From DQ towards DQG, one inequality at a time: HBSe, (4e, 4o)

The model geometry is linear, with these bond lengths in Å: B–Se 1.73; B–H 1.19. H is the Coulomb Hamiltonian of 4 electrons in the 4 natural orbitals of a ¹A₁ CASSCF/cc-pVDZ solution, with 18 inner orbitals (11 a₁, 1 a₂, 3 b₁, 3 b₂) kept full. This finite model is defined by its integrals in double precision, and its lower bounds say nothing about the continuum.

Orbitals (C2v labels; main atomic weights):
1 (b₁), 2 (b₂): π(B–Se); Se 4p 73%, B 2p 26%
3 (b₁), 4 (b₂): π*(B–Se); B 2p 69%, Se 4p 26%

The determinant Φ with occupations |2200⟩ lies at −2425.0843 hartree. E is H's lowest singlet eigenvalue, in millihartree (mEh) from there, and −E will be called the correlation energy. Starting from the DQ lower bound, how much does each short violated inequality of type G buy?

Energy bounds are rounded outwards (lower ones down, upper ones up). The gaps and percentages that follow come from the printed numbers.

⟨H⟩ is linear in the one- and two-electron density matrices (the moments), so its minimum under conditions that every state obeys is a lower bound, here certified in interval arithmetic. The minimizing moments are called the optimum. With annihilators a, occupations n = a†a and their total N, ⟨B†B⟩ ≥ 0 for any linear combination B of monomials aa (D), a†a† (Q) or a†a (G). The moments are spin-invariant, and obey the sum rules ⟨X(N − 4)⟩ = ⟨XS_z⟩ = 0 for X = 1 or a†a.

Full CI (12 ¹A₁ functions) gives a state Ψ with the leading weights |2200⟩ 0.949, |1111⟩ 0.020, |0220⟩ 0.014, |2002⟩ 0.014, |0121⟩ 0.00065, |1012⟩ 0.00065 and occupations 1.948, 1.948, 0.052, 0.052. Ψ proves E ≤ −40.351 and is numerically exact, so a lower bound's gap to that is its own slack. DQ gives E ≥ −136.8, a gap of 239% of the correlation energy, and DQG gives E ≥ −41.533 (2.9%, in 0.02 s). Each step below finds a few monomials that expose a violation in the last optimum, imposes the condition on all their combinations (a small block of its matrix), and minimizes again. Progress is given as a share of the way from DQ to DQG. Moments are uncertified, and those of the DQ optimum include the occupations 1.805, 1.805, 0.195, 0.195.

Step 1. The optimum violates G on orbitals 1, 2 [π(B–Se)] and 3, 4 [π*(B–Se)]. Take B₁ = a†₃↓a₁↓, B₂ = a†₄↑a₂↑ and B₃ = a†₁↑a₃↑.
rounded mean of | Ψ | DQ
B₁†B₁ = n₁↓(1−n₃↓) = n₁↓ − n₁↓n₃↓ | 0.973 | 0.902
B₂†B₂ = n₂↑(1−n₄↑) = n₂↑ − n₂↑n₄↑ | 0.973 | 0.902
B₃†B₃ = (1−n₁↑)n₃↑ = n₃↑ − n₁↑n₃↑ | 0.025 | 0.098
B₁†B₂ = a†₁↓a₃↓a†₄↑a₂↑ = −a†₁↓a†₄↑a₃↓a₂↑ | 0.014 | 0.005
B₁†B₃ = a†₁↓a₃↓a†₁↑a₃↑ = a†₁↑a†₁↓a₃↓a₃↑ | −0.118 | −0.289
B₂†B₃ = a†₂↑a₄↑a†₁↑a₃↑ = a†₁↑a†₂↑a₄↑a₃↑ | −0.056 | −0.288
For B = B₁ + B₂ + 3B₃, the last column gives ⟨B†B⟩ = 0.902 + 0.902 + 9×0.098 + 2×0.005 − 6×0.289 − 6×0.288 = −0.766, against 1.155 in Ψ. Then E ≥ −119.9, up by 16.9, and 18% of the way.

Step 2. The optimum violates G on orbitals 1, 2 [π(B–Se)] and 3, 4 [π*(B–Se)]. Take B₁ = a†₃↑a₂↓ and B₂ = a†₁↑a₄↓.
rounded mean of | Ψ | after step 1
B₁†B₁ = n₂↓(1−n₃↑) = n₂↓ − n₂↓n₃↑ | 0.956 | 0.876
B₂†B₂ = (1−n₁↑)n₄↓ = n₄↓ − n₁↑n₄↓ | 0.008 | 0.079
B₁†B₂ = a†₂↓a₃↑a†₁↑a₄↓ = −a†₁↑a†₂↓a₄↓a₃↑ | 0.080 | 0.336
In the last column the cross term's size exceeds the Cauchy–Schwarz limit √(0.876×0.079) = 0.263. For B = B₁ − 2B₂, ⟨B†B⟩ = 0.876 + 4×0.079 − 4×0.336 = −0.152, against 0.668 in Ψ. Then E ≥ −112.9, up by 7.0, and 25% of the way.

Step 3. The optimum violates G on orbitals 1, 2 [π(B–Se)] and 3, 4 [π*(B–Se)]. Take B₁ = a†₄↓a₂↓, B₂ = a†₁↑a₃↑ and B₃ = a†₂↑a₄↑.
rounded mean of | Ψ | after step 2
B₁†B₁ = n₂↓(1−n₄↓) = n₂↓ − n₂↓n₄↓ | 0.973 | 0.909
B₂†B₂ = (1−n₁↑)n₃↑ = n₃↑ − n₁↑n₃↑ | 0.025 | 0.095
B₃†B₃ = (1−n₂↑)n₄↑ = n₄↑ − n₂↑n₄↑ | 0.025 | 0.091
B₁†B₂ = a†₂↓a₄↓a†₁↑a₃↑ = a†₁↑a†₂↓a₄↓a₃↑ | −0.080 | −0.250
B₁†B₃ = a†₂↓a₄↓a†₂↑a₄↑ = a†₂↑a†₂↓a₄↓a₄↑ | −0.118 | −0.280
B₂†B₃ = a†₃↑a₁↑a†₂↑a₄↑ = −a†₂↑a†₃↑a₄↑a₁↑ | 0.019 | −0.027
For B = B₁ + 2B₂ + 2B₃, the last column gives ⟨B†B⟩ = 0.909 + 4×0.095 + 4×0.091 − 4×0.250 − 4×0.280 − 8×0.027 = −0.683, against 0.533 in Ψ. Then E ≥ −102.5, up by 10.4, and 36% of the way.

Step 4. The optimum violates G on orbitals 1, 2 [π(B–Se)] and 3, 4 [π*(B–Se)]. Take B₁ = a†₃↑a₁↑, B₂ = a†₃↓a₁↓ and B₃ = a†₂↑a₄↑.
rounded mean of | Ψ | after step 3
B₁†B₁ = n₁↑(1−n₃↑) = n₁↑ − n₁↑n₃↑ | 0.973 | 0.897
B₂†B₂ = n₁↓(1−n₃↓) = n₁↓ − n₁↓n₃↓ | 0.973 | 0.897
B₃†B₃ = (1−n₂↑)n₄↑ = n₄↑ − n₂↑n₄↑ | 0.025 | 0.073
B₁†B₂ = a†₁↑a₃↑a†₃↓a₁↓ = −a†₁↑a†₃↓a₃↑a₁↓ | 0.009 | 0.025
B₁†B₃ = a†₁↑a₃↑a†₂↑a₄↑ = a†₁↑a†₂↑a₄↑a₃↑ | −0.056 | −0.217
B₂†B₃ = a†₁↓a₃↓a†₂↑a₄↑ = a†₁↓a†₂↑a₄↑a₃↓ | −0.080 | −0.230
For B = B₁ + B₂ + 4B₃, the last column gives ⟨B†B⟩ = 0.897 + 0.897 + 16×0.073 + 2×0.025 − 8×0.217 − 8×0.230 = −0.564, against 1.276 in Ψ. Then E ≥ −98.5, up by 4.0, and 40% of the way.

Step 5. The optimum violates G on orbitals 1, 2 [π(B–Se)] and 3, 4 [π*(B–Se)]. Take B₁ = a†₄↑a₂↑, B₂ = a†₁↑a₃↑ and B₃ = a†₂↓a₄↓.
rounded mean of | Ψ | after step 4
B₁†B₁ = n₂↑(1−n₄↑) = n₂↑ − n₂↑n₄↑ | 0.973 | 0.914
B₂†B₂ = (1−n₁↑)n₃↑ = n₃↑ − n₁↑n₃↑ | 0.025 | 0.090
B₃†B₃ = (1−n₂↓)n₄↓ = n₄↓ − n₂↓n₄↓ | 0.025 | 0.086
B₁†B₂ = a†₂↑a₄↑a†₁↑a₃↑ = a†₁↑a†₂↑a₄↑a₃↑ | −0.056 | −0.190
B₁†B₃ = a†₂↑a₄↑a†₂↓a₄↓ = a†₂↑a†₂↓a₄↓a₄↑ | −0.118 | −0.240
B₂†B₃ = a†₃↑a₁↑a†₂↓a₄↓ = −a†₂↓a†₃↑a₄↓a₁↑ | 0.014 | −0.009
For B = B₁ + 2B₂ + 2B₃, the last column gives ⟨B†B⟩ = 0.914 + 4×0.090 + 4×0.086 − 4×0.190 − 4×0.240 − 8×0.009 = −0.174, against 0.589 in Ψ. Then E ≥ −97.7, up by 0.8, and 41% of the way.

Step 6. The optimum violates G on orbitals 1, 2 [π(B–Se)] and 3, 4 [π*(B–Se)]. Take B₁ = a†₄↓a₂↓, B₂ = a†₃↓a₁↓ and B₃ = a†₂↑a₄↑.
rounded mean of | Ψ | after step 5
B₁†B₁ = n₂↓(1−n₄↓) = n₂↓ − n₂↓n₄↓ | 0.973 | 0.916
B₂†B₂ = n₁↓(1−n₃↓) = n₁↓ − n₁↓n₃↓ | 0.973 | 0.914
B₃†B₃ = (1−n₂↑)n₄↑ = n₄↑ − n₂↑n₄↑ | 0.025 | 0.084
B₁†B₂ = a†₂↓a₄↓a†₃↓a₁↓ = −a†₂↓a†₃↓a₄↓a₁↓ | 0.019 | 0.028
B₁†B₃ = a†₂↓a₄↓a†₂↑a₄↑ = a†₂↑a†₂↓a₄↓a₄↑ | −0.118 | −0.233
B₂†B₃ = a†₁↓a₃↓a†₂↑a₄↑ = a†₁↓a†₂↑a₄↑a₃↓ | −0.080 | −0.221
For B = B₁ + B₂ + 4B₃, the last column gives ⟨B†B⟩ = 0.916 + 0.914 + 16×0.084 + 2×0.028 − 8×0.233 − 8×0.221 = −0.402, against 0.800 in Ψ. Then E ≥ −94.0, up by 3.7, and 45% of the way.

Step 7. The optimum violates G on orbitals 1, 2 [π(B–Se)] and 3, 4 [π*(B–Se)]. Take B₁ = a†₄↑a₁↓ and B₂ = a†₂↑a₃↓.
rounded mean of | Ψ | after step 6
B₁†B₁ = n₁↓(1−n₄↑) = n₁↓ − n₁↓n₄↑ | 0.956 | 0.877
B₂†B₂ = (1−n₂↑)n₃↓ = n₃↓ − n₂↑n₃↓ | 0.008 | 0.039
B₁†B₂ = a†₁↓a₄↑a†₂↑a₃↓ = −a†₁↓a†₂↑a₄↑a₃↓ | 0.080 | 0.214
In the last column the cross term's size exceeds the Cauchy–Schwarz limit √(0.877×0.039) = 0.185. For B = B₁ − 4B₂, ⟨B†B⟩ = 0.877 + 16×0.039 − 8×0.214 = −0.211, against 0.444 in Ψ. Then E ≥ −93.4, up by 0.6, and 46% of the way.

Step 8. The optimum violates G on orbitals 1, 2 [π(B–Se)] and 3, 4 [π*(B–Se)]. Take B₁ = a†₃↓a₁↓, B₂ = a†₁↑a₃↑ and B₃ = a†₂↑a₄↑.
rounded mean of | Ψ | after step 7
B₁†B₁ = n₁↓(1−n₃↓) = n₁↓ − n₁↓n₃↓ | 0.973 | 0.910
B₂†B₂ = (1−n₁↑)n₃↑ = n₃↑ − n₁↑n₃↑ | 0.025 | 0.090
B₃†B₃ = (1−n₂↑)n₄↑ = n₄↑ − n₂↑n₄↑ | 0.025 | 0.085
B₁†B₂ = a†₁↓a₃↓a†₁↑a₃↑ = a†₁↑a†₁↓a₃↓a₃↑ | −0.118 | −0.215
B₁†B₃ = a†₁↓a₃↓a†₂↑a₄↑ = a†₁↓a†₂↑a₄↑a₃↓ | −0.080 | −0.210
B₂†B₃ = a†₃↑a₁↑a†₂↑a₄↑ = −a†₂↑a†₃↑a₄↑a₁↑ | 0.019 | −0.003
For B = B₁ + 2B₂ + 2B₃, the last column gives ⟨B†B⟩ = 0.910 + 4×0.090 + 4×0.085 − 4×0.215 − 4×0.210 − 8×0.003 = −0.114, against 0.533 in Ψ. Then E ≥ −93.0, up by 0.4, and 46% of the way.

Step 9. The optimum violates G on orbitals 1, 2 [π(B–Se)] and 3, 4 [π*(B–Se)]. Take B₁ = a†₃↓a₁↓, B₂ = a†₄↓a₂↓ and B₃ = a†₁↑a₃↑.
rounded mean of | Ψ | after step 8
B₁†B₁ = n₁↓(1−n₃↓) = n₁↓ − n₁↓n₃↓ | 0.973 | 0.918
B₂†B₂ = n₂↓(1−n₄↓) = n₂↓ − n₂↓n₄↓ | 0.973 | 0.910
B₃†B₃ = (1−n₁↑)n₃↑ = n₃↑ − n₁↑n₃↑ | 0.025 | 0.082
B₁†B₂ = a†₁↓a₃↓a†₄↓a₂↓ = −a†₁↓a†₄↓a₃↓a₂↓ | 0.019 | 0.006
B₁†B₃ = a†₁↓a₃↓a†₁↑a₃↑ = a†₁↑a†₁↓a₃↓a₃↑ | −0.118 | −0.194
B₂†B₃ = a†₂↓a₄↓a†₁↑a₃↑ = a†₁↑a†₂↓a₄↓a₃↑ | −0.080 | −0.217
For B = B₁ + B₂ + 4B₃, the last column gives ⟨B†B⟩ = 0.918 + 0.910 + 16×0.082 + 2×0.006 − 8×0.194 − 8×0.217 = −0.136, against 0.800 in Ψ. Then E ≥ −92.0, up by 1.0, and 47% of the way.

Step 10. The optimum violates G on orbitals 1, 2 [π(B–Se)] and 3, 4 [π*(B–Se)]. Take B₁ = a†₁↑a₄↓, B₂ = a†₁↑a₂↓ and B₃ = a†₃↑a₄↓.
rounded mean of | Ψ | after step 9
B₁†B₁ = (1−n₁↑)n₄↓ = n₄↓ − n₁↑n₄↓ | 0.008 | 0.046
B₂†B₂ = (1−n₁↑)n₂↓ = n₂↓ − n₁↑n₂↓ | 0.018 | 0.024
B₃†B₃ = (1−n₃↑)n₄↓ = n₄↓ − n₃↑n₄↓ | 0.018 | 0.024
B₁†B₂ = (1 − n₁↑)a†₄↓a₂↓ | −0.003 | −0.036
B₁†B₃ = −n₄↓a†₃↑a₁↑ | 0.003 | 0.035
B₂†B₃ = a†₂↓a₁↑a†₃↑a₄↓ = a†₂↓a†₃↑a₄↓a₁↑ | −0.014 | 0.000
For B = B₁ + B₂ − B₃, the last column gives ⟨B†B⟩ = 0.046 + 0.024 + 0.024 − 2×0.036 − 2×0.035 − 2×0.000 = −0.048, against 0.060 in Ψ. Then E ≥ −91.1, up by 0.9, and 48% of the way.

Some later steps, taken in the same way:
step | type | the block's lowest eigenvalue | E ≥ | of the way | gap over −E
14 | G | −0.000091 | −91.0 | 48% | 126%

At step 10, withdrawing the block of step 1, 2, 3, 4, 5, 6, 7, 8, 9 or 10 would cost 0.2, under 0.1, under 0.1, 1.5, 2.5, 1.3, under 0.1, 0.4, 1.1 or 0.9 mEh. After step 14 the search finds nothing more to add. After step 14, the whole matrix still has an eigenvalue of −0.29 in G.